Delsarte–Yudin bounds for 104 particles on the sphere S² with the exponential repulsion exp(−5r)

N = 104 classical particles lie on the unit sphere in ℝ³, and r is the chord between two. The energy E sums exp(−5r) over all 5356 pairs, and E₀ is its minimum.

Bounds are rounded outwards (lower ones down, upper ones up). Gaps come from the printed bounds, and shares of the gap are rounded so that they add up.

Write exp(−5r) as f(t), with t = x·y = 1 − r²/2. The zonal polynomials of S² are P₁ = t, P₂ = (3t² − 1)/2, P₃ = (5t³ − 3t)/2, P₄ = (35t⁴ − 30t² + 3)/8, P₅ = (63t⁵ − 70t³ + 15t)/8, P₆ = (231t⁶ − 315t⁴ + 105t² − 5)/16, … By the addition theorem, each structure factor S_k = 1 + (1/52) Σ_pairs P_k(t) is a sum of squares. For h = Σ c_k P_k,
E = 5408 c₀ − 52 h(1) + Σ_pairs (f − h) + 52 Σ_(k≥1) c_k S_k,
so E₀ ≥ 5408 c₀ − 52 h(1) if h ≤ f and c₁, c₂, … ≥ 0.

Where should h touch f? The uniform moments are ⟨t^j⟩ = 0, 1/3, 0, 1/5, 0, 1/7, 0, 1/9, 0, … If S₁ to S_m vanished, a particle's 103 partners would have Σ t^j = 104⟨t^j⟩ − 1 = −1, 101/3, −1, 99/5, −1, 97/7, −1, 95/9, −1, … up to j = m. Rule m, the Gauss or Radau quadrature for these sums, puts w partners at each root t of a polynomial. As f's derivatives are nonnegative, its Hermite interpolant there is an h ≤ f. Each has c_k ≥ 0, and proves E₀ ≥ 52 Σ w f. The last column is the rule's own 1 + Σ w P_(m+1)(t), which no real configuration can make negative. The table skips some m, and its entries are calculated from the unrounded t and w.
m | polynomial | t (w) | f(t) | lower bound | S_(m+1)
1 | 103t + 1 | −0.010 (103) | 0.0008207 | 4.3 | −50
2 | (t + 1)(153t − 49) | −1 (25.74), 0.320 (77.26) | 4.540×10⁻⁵, 0.002939 | 11.8 | −56
3 | 150t² + 3t − 49 | −0.582 (51.47), 0.562 (51.53) | 0.0001374, 0.009263 | 25.1 | −38
4 | (t + 1)(245t² − 92t − 49) | −1 (11.44), −0.297 (52.75), 0.673 (38.82) | 4.540×10⁻⁵, 0.0003179, 0.01751 | 36.2 | −41
5 | 475t³ + 15t² − 279t − 3 | −0.777 (28.58), −0.011 (45.73), 0.756 (28.69) | 8.059×10⁻⁵, 0.0008177, 0.03046 | 47.5 | −32
7 | 770t⁴ + 35t³ − 645t² − 15t + 63 | −0.863 (17.87), −0.348 (33.51), 0.324 (33.53), 0.841 (18.08) | 6.437×10⁻⁵, 0.0002722, 0.002990, 0.05950 | 61.6 | −27
12 | degree 7 | −1 (2.08), −0.856 (12.22), −0.547 (19.46), −0.133 (22.85), 0.303 (21.73), 0.675 (16.39), 0.915 (8.28) | 4.540×10⁻⁵, 6.543×10⁻⁵, 0.0001516, 0.0005387, 0.002730, 0.01781, 0.1272 | 73.85 | −20
17 | degree 9 | −0.970 (3.94), −0.847 (8.77), …, 0.538 (13.71), 0.772 (10.34), 0.930 (6.04) | 4.891×10⁻⁵, 6.703×10⁻⁵, …, 0.008199, 0.03405, 0.1543 | 75.318 | −3.7
18 | degree 10 | −1 (0.83), −0.941 (5.12), …, 0.544 (13.43), 0.773 (10.22), 0.930 (6.02) | 4.540×10⁻⁵, 5.263×10⁻⁵, …, 0.008418, 0.03439, 0.1545 | 75.325 | 9.2
At m = 19, the rule has a root outside (−1, 1). Rule 18 has S₂₀ = 18, S₂₁ = −10, S₂₂ = −3.1, S₂₃ = 1.1, S₂₄ = −1.1.

For an explicit h of degree 5, round the nodes to −0.8, −0.8, 0, 0, 0.8, 0.8 (doubled where h is tangent). Calculated unrounded and shown to 5 decimals, f's divided differences are
order 0: 0.00008, 0.00008, 0.00085, 0.00085, 0.04233, 0.04233
order 1: 0.0002, 0.00097, 0.003, 0.05185, 0.33464
order 2: 0.00096, 0.00254, 0.06106, 0.35349
order 3: 0.00198, 0.03657, 0.36554
order 4: 0.02162, 0.2056
order 5: 0.11499
h = 0.00008 + 0.0002(t + 0.8) + 0.00096(t + 0.8)² + 0.00198(t + 0.8)²t + 0.02162(t + 0.8)²t² + 0.11499(t + 0.8)²t²(t − 0.8)
= 0.00085 + 0.003t − 0.04091t² − 0.03702t³ + 0.11361t⁴ + 0.11499t⁵
= 0.00994 + 0.03007 P₁ + 0.03765 P₂ + 0.0363 P₃ + 0.02597 P₄ + 0.0146 P₅.
Here f − h = (t + 0.8)²t²(t − 0.8)² f⁽⁶⁾(ξ)/720 ≥ 0, h(1) = 0.1545 and E₀ ≥ 45.

Rule 18 violates S₂₁ ≥ 0. Linear programs go further, with h ≤ f proved in interval arithmetic.
degree | k > 18 held at S_k ≈ 0 | nearest shells t (w) with w ≥ 0.01, uncertified | lower bound | next S_k ≤ −0.002 (k ≤ 46) | seconds
21 | 21 | 0.544 (13.38), 0.773 (10.2), 0.93 (6.01) | 75.326 | S₂₂ = −13 | 0.1
22 | 21, 22 | 0.547 (13.21), 0.773 (10.16), 0.93 (6.01) | 75.327 | S₂₃ = −12 | 0.1
23 | 21, 22, 23 | 0.552 (12.66), 0.774 (10.07), 0.93 (6) | 75.330 | S₂₄ = −7.9 | 0.1
24 | 21, 22, 23, 24 | 0.561 (11.61), 0.775 (9.96), 0.93 (5.99) | 75.3330 | S₂₅ = −10 | 0.1
46 | 21, 22, 23, 24, 25, 26, 27, 28, 29, 30, 31, 35, 36, 41, 42, 43, 44, 45, 46 | 0.737 (5.74), 0.8 (5.22), 0.931 (5.85) | 75.3585 | – | 0.4

The best of 1000 numerical descents has, numerically, the point group D6, 10 kinds of site and the Delaunay coordinations 5 (×12), 6 (×92), with t from −1 to 0.940. Its verified energy gives 75.3585 ≤ E₀ ≤ 75.4309. Random positions average 107.07, so the correlation energy (the amount that the upper bound saves) is 31.64. Relative to the correlation energy, the gap is 225% at degree 1, 201% at 2, 159% at 3, 124% at 4, 88% at 5, 44% at 7, 5.0% at 12, 0.36% at 17, 0.33% at 18, 0.33% at 21, 0.33% at 22, 0.32% at 23, 0.31% at 24 and 0.23% at 46.

Of the remaining gap of 0.0724, Σ (f − h) supplies 47.3% (all shares are uncertified, and from unrounded values). Here the trial's pairs are assigned to the relaxed optimum's nearest shell in t, for the first 7 of 19:
r | partners, relaxed | partners, trial | share of gap
0.371 | 5.85 | 5.88 | 34.9%
0.632 | 5.22 | 4.96 | 3.6%
0.725 | 5.74 | 6.46 | 0.6%
0.940 | 9.00 | 8.19 | 0.1%
1.039 | 5.19 | 4.85 | under 0.1%
1.130 | 1.15 | 3.35 | under 0.1%
1.223 | 10.5 | 8.08 | under 0.1%
The S_k supply 52.7%, with 19.8% from those that the next table leaves out. Forbidding P_k at degree 46 adds the last column to the relative gap. A 0 means zero within the solvers' tolerance.
k | c_k | relaxed S_k | trial S_k | share of gap | loss
1 | 0.0482 | 0 | 0 | 0% | 235%
2 | 0.0634 | 0 | 5.7×10⁻⁷ | under 0.1% | 214%
14 | 0.00235 | 0 | 0.065 | 11.0% | 2.2%
15 | 0.00128 | 0 | 0.095 | 8.8% | 1.2%
16 | 0.000555 | 0 | 0.043 | 1.7% | 0.51%
17 | 0.000207 | 0 | 0.075 | 1.1% | 0.13%
18 | 0 | 2.6 | 5.3 | 0% | 0
19 | 0 | 12 | 8.0 | 0% | 0
20 | 0 | 1.4 | 0.78 | 0% | 0
21 | 9.66×10⁻⁵ | 0 | 0.44 | 3.1% | 0.063%
22 | 0.000122 | 0 | 0.82 | 7.2% | 0.053%

No slack term can exceed the gap, so a ground state has every r ≥ 0.16 (by interval bounds on the last f − h; the trial's least is 0.347) and S₁ ≤ 0.0724/(52c₁) ≤ 0.029, or |Σx| ≤ 1.8.